Moment hierarchy for the spin-3/2 Heisenberg model on the stacked honeycomb lattice, J = (1, 0.4)

Spins 3/2 sit on the infinite stacked honeycomb lattice (identical layers directly above each other). Its 3D cell has two sites (A1, A2), and A2(−1,0,0) is A2 shifted by (−1,0,0) cells. Each cell's five bonds form two symmetry classes:
class 1, J₁ = 1: A1–A2, A1–A2(−1,0,0), A1–A2(0,−1,0) (in a layer, making sheets)
class 2, J₂ = 0.4: A1–A1(0,0,1), A2–A2(0,0,1) (between layers, making chains)
H = Σ J Sᵢ·Sⱼ counts each bond once, with ħ = 1. Bound the ground-state energy per site, e.

Bounds and proved ranges are rounded outwards (lower ends down, upper ends up), and a tiny safety margin can shift even round values. Gaps and percentages come from the printed numbers.

Let c₁, c₂ be the means of ⟨S·S⟩ over each class. Then e = 1.5 c₁ + 0.4 c₂. Squares give a first bound. Their four-spin terms cancel by S×S = iS, and an unbonded pair is given its extreme S·S.
Let S be A1's spin, and L₁ the sum over A2, A2(−1,0,0), A2(0,−1,0) and L₂ the sum over A1(0,0,1), A1(0,0,−1). For U = −6.53 S − 1.5 L₁ − 0.57 L₂ + iS×(L₁ + 0.38 L₂) and V = 9.79 + S·(L₁ + 0.38 L₂),
  0 ≤ U†·U + V² = 255.747475 + 48.23 S·L₁ + 19.2698 S·L₂ + 6L₁² + 4.56 L₁·L₂ + 0.8664 L₂².
On average S·L₁ = 3c₁, S·L₂ = 2c₂, L₁² ≤ 24.75, L₁·L₂ ≤ 13.5 and L₂² ≤ 12, so 144.69 c₁ + 38.5396 c₂ ≥ −476.204275.
Multiplying by 0.01037 gives e ≥ −4.93824 + R, with the remainder R = −0.00044 c₁ + 0.00035 c₂ (rounded away from zero). Since c₁ ≤ 9/4 and c₂ ≥ −15/4, R ≥ −0.00231. So e ≥ −4.9406.

Any state bounds e from above. These repeat a unit along the given cell vectors, perhaps with commuting or disjoint gates on top, so that interval arithmetic can evaluate them on the infinite lattice.
optimized unit | repeated by | e ≤
four unentangled spins | (1,0,0) (0,1,0) (0,0,2) | −4.275 + 10⁻⁶
four spins with 10 commuting gates exp(−iθSᶻSᶻ), one a bond, in local axes | (1,0,0) (0,1,0) (0,0,2) | −4.6171
two 8-site clusters | (2,−2,0) (1,1,0) (0,0,2) | −4.4991
one 8-site and two 6-site clusters joined by ten 2-site gates | (2,−1,−2) (1,0,2) (1,−2,0) | −4.5973

The matrix ⟨P†Q⟩ over any list of operators is positive semidefinite in every state. A ground state averaged over symmetries keeps its energy, so entries can be equated under translations and 24 point operations, and many vanish or coincide by spin symmetries and time reversal. Optimizing over the remaining entries, or moments, is a semidefinite program, whose dual certificate is verified in interval arithmetic. The list is centred on A1, with 1 included, and reach is the sum of an operator's sites' distances from the centre, in bonds. For example, with A1, A2, A1(0,0,1) as sites 0 to 2, the matrix's real part, summed over components, includes
P \ Q | S₀ | S₁ | S₂ | iS₀×S₁ | iS₀×S₂
S₀ | 15/4 | c₁ | c₂ | −c₁ | −c₂
S₁ | c₁ | 15/4 | ⟨S₁·S₂⟩ | c₁ | 0
S₂ | c₂ | ⟨S₁·S₂⟩ | 15/4 | 0 | c₂
iS₀×S₁ | −c₁ | c₁ | 0 | 225/16 − c₁ − ⟨(S₀·S₁)²⟩ | (15/4)⟨S₁·S₂⟩ − Re⟨(S₀·S₁)(S₀·S₂)⟩
iS₀×S₂ | −c₂ | 0 | c₂ | (15/4)⟨S₁·S₂⟩ − Re⟨(S₀·S₁)(S₀·S₂)⟩ | 225/16 − c₂ − ⟨(S₀·S₂)²⟩

rung | operators added (how many) | moments | e ≥ | relative gap to −4.6171 | uncertified c₁, c₂ | seconds
1 | Sᵢ to reach 1 (6) | 5 | −7.1251 | 54% | −3.75, −3.75 | <0.1
2 | Sᵢ to reach 4 (99) | 74 | −7.1251 | 54% | −3.75, −3.75 | 0.1
3 | Sᵢ·Sⱼ on bonds to reach 7 (170) | 272 | −7.1251 | 54% | −3.75, −3.75 | 0.5
4 | Sᵢ×Sⱼ on bonds to reach 5 (75) | 437 | −4.7625 | 3.1% | −2.57, −2.27 | 1
5 | rank-2 SᵢSⱼ on bonds to reach 5 (75) | 437 | −4.7625 | 3.1% | −2.57, −2.27 | 1
6 | products of spins two steps apart to reach 2 (72) | 856 | −4.7196 | 2.2% | −2.55, −2.23 | 3
7 | three-spin products to reach 2 (40) | 1068 | −4.7091 | 2.0% | −2.55, −2.23 | 4
8 | Sᵢ to reach 5 (176); Sᵢ·Sⱼ on bonds to reach 9 (325); Sᵢ×Sⱼ on bonds to reach 7 (170); rank-2 SᵢSⱼ on bonds to reach 9 (325); three-spin products to reach 4 (144) | 3327 | −4.6933 | 1.7% | −2.54, −2.22 | 60
Rank 2 is the symmetric traceless part of the tensor product, and pairs two steps apart get all three products. Three-spin products live on connected triples, as Sᵢ(Sⱼ·Sₖ) and Sᵢ·(Sⱼ×Sₖ). The levels of a two-arm star require 2c₂ ≥ −6, but rungs 1, 2 and 3 have −7.50, −7.50 and −7.50. Rung 4 has −4.54.

Starting from rung 7's −4.7091, each group of operators is either dropped or extended by one shell, and the extensions' gains were used to choose rung 8:
operators | e ≥ if dropped | next reach (how many) | moments | e ≥ if extended
Sᵢ | −4.8133 | 5 (176) | 1353 | −4.7035
Sᵢ·Sⱼ on bonds | −4.7250 | 9 (325) | 1393 | −4.7091
Sᵢ×Sⱼ on bonds | −4.7853 | 7 (170) | 1479 | −4.6993
rank-2 SᵢSⱼ on bonds | −4.7091 | 7 (170) | 1479 | −4.7091
products of spins two steps apart | −4.7215 | 4 (321) | 1970 | −4.7062
three-spin products | −4.7196 | 3 (120) | 1431 | −4.7032
Dropping Sᵢ costs most, 0.1042 or 113% of that rung's gap. Of the extensions that were run, that of Sᵢ×Sⱼ on bonds gains most, 0.0098 or 11% of that rung's gap.

Rung 8 raises the −4.9406 worked out above to −4.6933, with a separate certificate that isn't printed. So −4.6933 ≤ e ≤ −4.6171, which is 0.3421 to 0.4183 below the unentangled state's −4.275. Quantum Monte Carlo on 864 sites at temperature 1/20 gives an uncertified −4.6712 ± 0.0009, 29% of the way from the lower bound to the upper. Minimizing and maximizing a mean under rung 7 and e ≤ −4.6171 bounds it too.
symmetry-averaged mean | rung 8, uncertified | best trial state | proved range
c₁ | −2.538 | −2.485 | −2.602 to −2.410
c₂ | −2.217 | −2.223 | −2.505 to −1.786
S·S on A1–A2(0,0,1) (2 steps) | 2.058 | not run | 1.704 to 2.216
S·S on A1–A1(1,0,0) (2 steps) | 2.083 | not run | 1.818 to 2.223
S·S on A1–A2(1,−1,0) (3 steps) | −2.052 | not run | −2.371 to −1.606
S·S on A1–A1(1,0,1) (3 steps) | −2.024 | not run | −2.263 to −1.625
S·S on A1–A2(1,−1,1) (4 steps) | 2.001 | not run | not run

At other values of J₂, rung 7 and a state with commuting gates, its repeating unit and angles chosen afresh for each row, give these bounds, beside the rung's uncertified means:
J₂ | e ≥ | e ≤ | relative gap | c₁ | c₂ | S·S on A1–A2(0,0,1)
−0.2 | −4.2690 | −4.1739 | 2.3% | −2.59 | 1.95 | −1.97
0 | −3.9268 | −3.7700 | 4.2% | −2.62 | −0.0001 | 0.0001
0.2 | −4.2796 | −4.1821 | 2.3% | −2.58 | −2.05 | 1.96
0.6 | −5.1654 | −5.0696 | 1.9% | −2.51 | −2.33 | 2.11
0.8 | −5.6389 | −5.5356 | 1.9% | −2.48 | −2.40 | 2.13
1.2 | −6.6210 | −6.4970 | 1.9% | −2.41 | −2.50 | 2.13